Consistent marginals for the spin-½ Heisenberg chain with four-spin exchange

Each site n ∈ ℤ has a spin Sₙ of length ½ (ħ = 1), and

H = Σₙ [Sₙ·Sₙ₊₁ − 4 (Sₙ·Sₙ₊₁)(Sₙ₊₂·Sₙ₊₃)].

Bound the ground-state energy per site, e, by requiring a cluster's density matrix to look translation invariant.

Gaps and percentages come from the printed, rounded numbers.

On S₁…S₆, sharing each term equally among its copies gives

K = (1/5) (S₁·S₂ + S₂·S₃ + S₃·S₄ + S₄·S₅ + S₅·S₆) − (4/3) [(S₁·S₂)(S₃·S₄) + (S₂·S₃)(S₄·S₅) + (S₃·S₄)(S₅·S₆)],

whose translates add up to H. The sectors of K begin at −2.0153 for total spin 0 (5 multiplets), −1.192 for 1 (9), 0.023 for 2 (5) and 0 for 3 (1). So e ≥ −2.016 (bounds are verified and rounded outwards). Averaged over translations, the true state has the same reduced density matrix (marginal) on S₁…S₅ and S₂…S₆, and minimizing ⟨K⟩ under that condition raises the bound to −1.806. To see what matters, each row below requires one more operator to have the same mean on all its copies in the cluster. Each was picked for its gain and simplicity, from up to 13 tried at that step.

operator | copies' means in the previous optimal density matrix | e ≥ | part of the full gain so far
Sₙ·Sₙ₊₁ | −0.70, −0.11, −0.71, −0.11, −0.70 | −1.806 | 100%

The multipliers of these conditions add terms that cancel between translates. Rounded, they give the certificate

K′ = −0.2 S₁·S₂ + 0.5 S₂·S₃ + 0.4 S₃·S₄ + 0.5 S₄·S₅ − 0.2 S₅·S₆ − 1.3 (S₁·S₂)(S₃·S₄) − 1.4 (S₂·S₃)(S₄·S₅) − 1.3 (S₃·S₄)(S₅·S₆).

The sectors of K′ begin at −1.809 for total spin 0, −1.631 for 1, −0.119 for 2 and 0 for 3. So e ≥ −1.809. The last row's −1.806 uses the multipliers before rounding, in a separate certificate.

On S₁…S₇, equal shares give −1.6971, and equal marginals on S₁…S₆ and S₂…S₇ give −1.6769.

operator | copies' means in the previous optimal density matrix | e ≥ | part of the full gain so far
Sₙ·Sₙ₊₂ | 0.134, 0.095, 0.114, 0.095, 0.134 | −1.6860 | 55%
(Sₙ·Sₙ₊₁)(Sₙ₊₂·Sₙ₊₃) | 0.307, 0.322, 0.322, 0.307 | −1.6772 | 99%

Rounded, the multipliers of these conditions give

K″ = 0.15 S₁·S₂ + 0.2 S₂·S₃ + 0.15 S₃·S₄ + 0.15 S₄·S₅ + 0.2 S₅·S₆ + 0.15 S₆·S₇ − 1.6 (S₁·S₂)(S₃·S₄) − 0.4 (S₂·S₃)(S₄·S₅) − 0.4 (S₃·S₄)(S₅·S₆) − 1.6 (S₄·S₅)(S₆·S₇) + 0.55 S₁·S₃ − 0.6 S₂·S₄ + 0.1 S₃·S₅ − 0.6 S₄·S₆ + 0.55 S₅·S₇.

The sectors of K″ begin at −1.6785 for total spin ½, −1.051 for 3/2, −0.496 for 5/2 and 0 for 7/2. So e ≥ −1.6785. The last row's −1.6772 uses the multipliers before rounding, and the full −1.6769 uses all the conditions, in separate certificates.

Matrix-product states of bond dimension χ give e ≤ −1.504 (χ = 2), −1.549 (χ = 4), −1.560 (χ = 8) and −1.561 (χ = 16 to 32). The best product state found has −0.500, so the correlation energy is about 1.061. The table's three lower bounds impose no condition, equal means for the terms of H, and equal marginals. The gap from the third to −1.561 is given relative to the correlation energy.

cluster | states | no condition | terms of H | marginals | gap | time
S₁…S₄ | 16 | −2.759 | −2.25 | −2.25 | 65% | 0.03 s
S₁…S₅ | 32 | −1.807 | −1.806 | −1.806 | 23% | 0.04 s
S₁…S₆ | 64 | −2.016 | −1.806 | −1.806 | 23% | 0.06 s
S₁…S₇ | 128 | −1.6971 | −1.677 | −1.6769 | 11% | 0.08 s
S₁…S₈ | 256 | −1.837 | −1.677 | −1.6769 | 11% | 0.1 s
S₁…S₉ | 512 | −1.659 | −1.637 | −1.633 | 6.8% | 0.4 s
S₁…S₁₀ | 1024 | −1.761 | −1.635 | −1.633 | 6.8% | 4 s

Hence −1.633 ≤ e ≤ −1.561. The lower bound comes from the marginals on S₁…S₉, by a separate certificate that is not printed. On S₁…S₁₀, operators outside H close 3% of the gap left at −1.635.

uncertified mean | optimum on 6 spins | on 10 | trial state
Sₙ·Sₙ₊₁ | −0.438 | −0.428 | −0.414
(Sₙ·Sₙ₊₁)(Sₙ₊₂·Sₙ₊₃) | 0.342 | 0.301 | 0.287

The optimum has entropy under 0.01 bits on S₁…S₆ but 1.00 on S₁…S₅, a drop that no translation-invariant state can have. On S₁…S₁₀ the drop is 1.0 bits.

With coefficient g on O = (Sₙ·Sₙ₊₁)(Sₙ₊₂·Sₙ₊₃), equal marginals within S₁…S₈ and freshly optimized trial states with χ ≤ 16 give:

g | e ≥ | e ≤ | product state | gap | ⟨O⟩ at the optimum | in the trial state
−1 | −0.753 | −0.711 | −0.313 | 11% | 0.303 | 0.276
−2 | −1.059 | −0.991 | −0.375 | 11% | 0.308 | 0.282
−4 | −1.6769 | −1.561 | −0.500 | 11% | 0.311 | 0.287
−6 | −2.300 | −2.137 | −0.625 | 11% | 0.311 | 0.288
−8 | −2.923 | −2.714 | −0.750 | 11% | 0.312 | 0.289